Which excitation classes a density-matrix bound needs: HBOH⁻, (6e, 6o)

The model geometry is planar Cs, with these bond lengths in Å: B–O 1.42; B–H1 1.30; O–H2 0.96. Angles: H1–B–O 102°, H2–O–B 103°. Dihedral: H1–B–O–H2 180°. H is the Coulomb Hamiltonian of 6 electrons in the 6 natural orbitals of a ¹A′ CASSCF/cc-pVDZ solution, with 5 inner orbitals (5 a′) kept full. This finite model is defined by its integrals in double precision, and its lower bounds say nothing about the continuum.

Orbitals (Cs labels; main atomic weights; outer means beyond the valence shells):
1 (a′): σ(B–H1); H1 1s 47%, B 2p 34%
2 (a″): O 2pπ
3 (a′): σ(O–H2); O 2p 56%, H2 1s 28%
4 (a′): σ*(O–H2); H2 1s 56%, O 2p 24%
5 (a″): partly outer O p
6 (a′): σ*(B–H1); H1 1s 40%, B 2p 38%

The determinant Φ with occupations |222000⟩ lies at −100.6234 hartree. E is H's lowest singlet eigenvalue, in millihartree (mEh) from there, and −E will be called the correlation energy. If operators are sorted by whether each index is filled or empty in Φ, which classes tighten the lower bound?

Energy bounds are rounded outwards (lower ones down, upper ones up). The gaps and percentages that follow come from the printed numbers.

⟨H⟩ is linear in the one- and two-electron density matrices (the moments), so its minimum under conditions that every state obeys is a lower bound, here certified in interval arithmetic. The minimizing moments are called the optimum. With annihilators a, occupations n = a†a and their total N, ⟨B†B⟩ ≥ 0 for any linear combination B of monomials aa (D), a†a† (Q) or a†a (G). For aaa (T1) or a†aa (T2), the three-electron terms cancel in ⟨B†B + BB†⟩ ≥ 0. The moments are spin-invariant, and obey the sum rules ⟨X(N − 6)⟩ = ⟨XS_z⟩ = 0 for X = 1 or a†a.

Full CI (95 ¹A′ functions) gives a state Ψ with the leading weights |222000⟩ 0.969, |220200⟩ 0.0069, |022002⟩ 0.0065, |202020⟩ 0.0061, |211110⟩ 0.0061, |121002⟩ 0.0023 and occupations 1.982, 1.980, 1.975, 0.025, 0.019, 0.019. Ψ proves E ≤ −64.8783 and is numerically exact, so a lower bound's gap to that is its own slack. DQG gives E ≥ −66.664 in 0.1 s, a gap of 1.7857 mEh, or 2.8% of the correlation energy.

Write o for an annihilator on the filled orbitals 1, 2 and 3, and v for one on the empty 4, 5 and 6. The column Φ has ⟨B†B⟩, or ⟨B†B + BB†⟩, in Φ for a monomial B on distinct spin orbitals. Moments are uncertified. Barring one class of monomials from the B of DQG gives:
class | monomials | Φ | E ≥ without it | factor on the gap
oo (D) | C(6,2) = 15 | 1 | −67.83 | ×1.65
ov (D) | 6×6 = 36 | 0 | −66.793 | ×1.07
vv (D) | C(6,2) = 15 | 0 | −67.88 | ×1.68
o†o† (Q) | C(6,2) = 15 | 0 | −67.88 | ×1.68
o†v† (Q) | 6×6 = 36 | 0 | −66.817 | ×1.09
v†v† (Q) | C(6,2) = 15 | 1 | −67.84 | ×1.66
o†o (G) | 6×6 = 36 | 0 | −88.0 | ×12.9
o†v (G) | 6×6 = 36 | 0 | −182.6 | ×65.9
v†o (G) | 6×6 = 36 | 1 | −182.5 | ×65.9
v†v (G) | 6×6 = 36 | 0 | −90.5 | ×14.3

Without vv, the optimum violates D, for example on orbitals 3 [σ(O–H2)], 4 [σ*(O–H2)] and 6 [σ*(B–H1)]. Take B₁ = a₃↓a₃↑, B₂ = a₆↓a₆↑ and B₃ = a₄↓a₄↑.
rounded mean of | Ψ | optimum
B₁†B₁ = n₃↑n₃↓ | 0.9823 | 0.9836
B₂†B₂ = n₆↑n₆↓ | 0.0094 | 0.0094
B₃†B₃ = n₄↑n₄↓ | 0.0086 | 0.0081
B₁†B₂ = a†₃↑a†₃↓a₆↓a₆↑ | −0.0184 | −0.0378
B₁†B₃ = a†₃↑a†₃↓a₄↓a₄↑ | −0.0833 | −0.0871
B₂†B₃ = a†₆↑a†₆↓a₄↓a₄↑ | 0.0005 | −0.0066
For B = B₁ + 4B₂ + 6B₃, the last column gives ⟨B†B⟩ = 0.9836 + 16×0.0094 + 36×0.0081 − 8×0.0378 − 12×0.0871 − 48×0.0066 = −0.2388, against 0.3195 in Ψ.

Without o†o†, the optimum violates Q, for example on orbitals 2 [O 2pπ], 3 [σ(O–H2)] and 4 [σ*(O–H2)]. Take B₁ = a†₄↑a†₄↓, B₂ = a†₃↑a†₃↓ and B₃ = a†₂↑a†₂↓.
rounded mean of | Ψ | optimum
B₁†B₁ = (1−n₄↑)(1−n₄↓) = 1 − n₄↑ − n₄↓ + n₄↑n₄↓ | 0.9840 | 0.9842
B₂†B₂ = (1−n₃↑)(1−n₃↓) = 1 − n₃↑ − n₃↓ + n₃↑n₃↓ | 0.0076 | 0.0083
B₃†B₃ = (1−n₂↑)(1−n₂↓) = 1 − n₂↑ − n₂↓ + n₂↑n₂↓ | 0.0064 | 0.0065
B₁†B₂ = a₄↓a₄↑a†₃↑a†₃↓ = a†₃↑a†₃↓a₄↓a₄↑ | −0.0833 | −0.0858
B₁†B₃ = a₄↓a₄↑a†₂↑a†₂↓ = a†₂↑a†₂↓a₄↓a₄↑ | −0.0116 | −0.0304
B₂†B₃ = a₃↓a₃↑a†₂↑a†₂↓ = a†₂↑a†₂↓a₃↓a₃↑ | 0.0014 | −0.0029
For B = B₁ + 7B₂ + 5B₃, the last column gives ⟨B†B⟩ = 0.9842 + 49×0.0083 + 25×0.0065 − 14×0.0858 − 10×0.0304 − 70×0.0029 = −0.1548, against 0.3322 in Ψ.

Without o†v, the optimum violates G, for example on orbitals 2 [O 2pπ], 3 [σ(O–H2)], 4 [σ*(O–H2)] and 5 [partly outer O p]. Take B₁ = a†₅↓a₂↓, B₂ = a†₂↑a₅↑ and B₃ = a†₃↓a₄↓.
rounded mean of | Ψ | optimum
B₁†B₁ = n₂↓(1−n₅↓) = n₂↓ − n₂↓n₅↓ | 0.990 | 0.961
B₂†B₂ = (1−n₂↑)n₅↑ = n₅↑ − n₂↑n₅↑ | 0.010 | 0.039
B₃†B₃ = (1−n₃↓)n₄↓ = n₄↓ − n₃↓n₄↓ | 0.011 | 0.037
B₁†B₂ = a†₂↓a₅↓a†₂↑a₅↑ = a†₂↑a†₂↓a₅↓a₅↑ | −0.079 | −0.192
B₁†B₃ = a†₂↓a₅↓a†₃↓a₄↓ = −a†₂↓a†₃↓a₅↓a₄↓ | −0.032 | −0.183
B₂†B₃ = a†₅↑a₂↑a†₃↓a₄↓ = −a†₃↓a†₅↑a₄↓a₂↑ | 0.005 | 0.000
For B = B₁ + 2B₂ + 2B₃, the last column gives ⟨B†B⟩ = 0.961 + 4×0.039 + 4×0.037 − 4×0.192 − 4×0.183 + 8×0.000 = −0.235, against 0.670 in Ψ.

Now add one three-index class to DQG. An eigenvalue is the least value of a condition's mean square over B with coefficients of norm 1, here at the DQG optimum (– if above −10⁻⁵).
class | monomials | Φ | eigenvalue | E ≥ | gap closed
ooo (T1) | C(6,3) = 20 | 1 | – | −66.664 | 0%
oov (T1) | C(6,2)×6 = 90 | 0 | −0.0016 | −65.881 | 44%
ovv (T1) | 6×C(6,2) = 90 | 0 | −0.0017 | −65.894 | 43%
vvv (T1) | C(6,3) = 20 | 1 | – | −66.664 | 0%
o†oo (T2) | 6×C(6,2) = 90 | 0 | −0.00011 | −66.662 | 0.1%
o†ov (T2) | 6×6×6 = 216 | 0 | −0.0014 | −65.908 | 42%
o†vv (T2) | 6×C(6,2) = 90 | 1 | – | −66.664 | 0%
v†oo (T2) | 6×C(6,2) = 90 | 1 | – | −66.664 | 0%
v†ov (T2) | 6×6×6 = 216 | 0 | −0.0017 | −65.877 | 44%
v†vv (T2) | 6×C(6,2) = 90 | 0 | −0.00041 | −66.601 | 3.5%

Within v†ov, the DQG optimum violates T2, for example on orbitals 1 [σ(B–H1)], 2 [O 2pπ], 3 [σ(O–H2)], 4 [σ*(O–H2)] and 5 [partly outer O p]. Take B₁ = a†₅↑a₄↑a₁↑, B₂ = a†₄↓a₄↑a₂↓ and B₃ = a†₅↑a₄↑a₃↑ (braces are anticommutators).
rounded mean of | Ψ | DQG
{B₁†, B₁} = n₁↑n₄↑(1−n₅↑) + (1−n₁↑)(1−n₄↑)n₅↑ = n₅↑ + n₁↑n₄↑ − n₁↑n₅↑ − n₄↑n₅↑ | 0.00993 | 0.00939
{B₂†, B₂} = n₂↓n₄↑(1−n₄↓) + (1−n₂↓)(1−n₄↑)n₄↓ | 0.00286 | 0.00266
{B₃†, B₃} = n₃↑n₄↑(1−n₅↑) + (1−n₃↑)(1−n₄↑)n₅↑ | 0.00150 | 0.00073
{B₁†, B₂} = −[n₄↑ + (1−n₄↑)]a†₁↑a†₄↓a₅↑a₂↓ = −a†₁↑a†₄↓a₅↑a₂↓ | −0.00020 | −0.00060
{B₁†, B₃} = [n₄↑(1−n₅↑) − (1−n₄↑)n₅↑]a†₁↑a₃↑ = (n₄↑ − n₅↑)a†₁↑a₃↑ | −0.00292 | −0.00272
{B₂†, B₃} = −[n₄↑ + (1−n₄↑)]a†₂↓a†₅↑a₄↓a₃↑ = −a†₂↓a†₅↑a₄↓a₃↑ | −0.00054 | −0.00135
For B = B₁ + B₂ + 2B₃, the last column gives ⟨B†B + BB†⟩ = 0.00939 + 0.00266 + 4×0.00073 − 2×0.00060 − 4×0.00272 − 4×0.00135 = −0.00251, against 0.00455 in Ψ. Alone, this 3×3 block gives E ≥ −66.620, closing 2.5% of the gap.

Two classes in the same B also bring their cross terms. The best six of the 21 pairs within T1 or T2:
pair | their separate shares | E ≥ | gap closed
o†vv with v†ov | 0% and 44% | −65.591 | 60%
o†ov with v†oo | 42% and 0% | −65.597 | 60%
o†ov with v†ov | 42% and 44% | −65.633 | 58%
oov with vvv | 44% and 0% | −65.635 | 58%
ovv with ooo | 43% and 0% | −65.638 | 57%
oov with ovv | 44% and 43% | −65.645 | 57%

Across o†vv and v†ov, the DQG optimum violates T2, for example on orbitals 3 [σ(O–H2)], 4 [σ*(O–H2)] and 6 [σ*(B–H1)]. Take B₁ = a†₃↑a₆↑a₄↑ and B₂ = a†₆↓a₆↑a₃↓.
rounded mean of | Ψ | DQG
{B₁†, B₁} = (1−n₃↑)n₄↑n₆↑ + n₃↑(1−n₄↑)(1−n₆↑) = n₃↑ − n₃↑n₄↑ − n₃↑n₆↑ + n₄↑n₆↑ | 0.97814 | 0.98098
{B₂†, B₂} = n₃↓n₆↑(1−n₆↓) + (1−n₃↓)(1−n₆↑)n₆↓ | 0.00025 | −0.00005
{B₁†, B₂} = [n₆↑ + (1−n₆↑)]a†₄↑a†₆↓a₃↓a₃↑ = a†₄↑a†₆↓a₃↓a₃↑ | −0.00842 | −0.01516
The last column's −0.00005 for B₂ is already impossible, and the cross term makes it worse. For B = B₁ + 39B₂, ⟨B†B + BB†⟩ = 0.98098 − 1521×0.00005 − 78×0.01516 = −0.27755, against 0.70163 in Ψ. Alone, this 2×2 block gives E ≥ −66.648, closing 0.9% of the gap.

Across o†ov and v†oo, the DQG optimum violates T2, for example on orbitals 1 [σ(B–H1)], 2 [O 2pπ] and 5 [partly outer O p]. Take B₁ = a†₅↓a₂↑a₁↑ and B₂ = a†₁↓a₅↑a₂↑.
rounded mean of | Ψ | DQG
{B₁†, B₁} = n₁↑n₂↑(1−n₅↓) + (1−n₁↑)(1−n₂↑)n₅↓ = n₅↓ + n₁↑n₂↑ − n₁↑n₅↓ − n₂↑n₅↓ | 0.97817 | 0.98026
{B₂†, B₂} = (1−n₁↓)n₂↑n₅↑ + n₁↓(1−n₂↑)(1−n₅↑) | 0.00028 | −0.00004
{B₁†, B₂} = [n₂↑ + (1−n₂↑)]a†₁↑a†₁↓a₅↓a₅↑ = a†₁↑a†₁↓a₅↓a₅↑ | −0.00253 | −0.01338
The last column's −0.00004 for B₂ is already impossible, and the cross term makes it worse. For B = B₁ + 44B₂, ⟨B†B + BB†⟩ = 0.98026 − 1936×0.00004 − 88×0.01338 = −0.27462, against 1.29761 in Ψ. Alone, this 2×2 block gives E ≥ −66.662, closing 0.1% of the gap.

From the best pair, classes are added according to the eigenvalue that they expose at the last optimum.
added | eigenvalue | spin-adapted operators | E ≥ | gap over −E | DQG gap closed | seconds
o†vv, v†ov | −0.0019 | 117 | −65.591 | 1.1% | 60% | 0.2
o†ov | −0.00072 | 198 | −65.380 | 0.77% | 72% | 0.3
o†oo | −0.00027 | 234 | −65.0407 | 0.25% | 91% | 0.5
v†vv | −0.00005 | 270 | −65.0054 | 0.20% | 93% | 0.6
v†oo | −0.00001 | 306 | −64.9876 | 0.17% | 94% | 0.7
ooo, oov, ovv, vvv | not calculated | 396 | −64.9869 | 0.17% | 94% | 0.8

With 30% of the operators, o†vv and v†ov bring 64% of what all of T1 and T2 bring.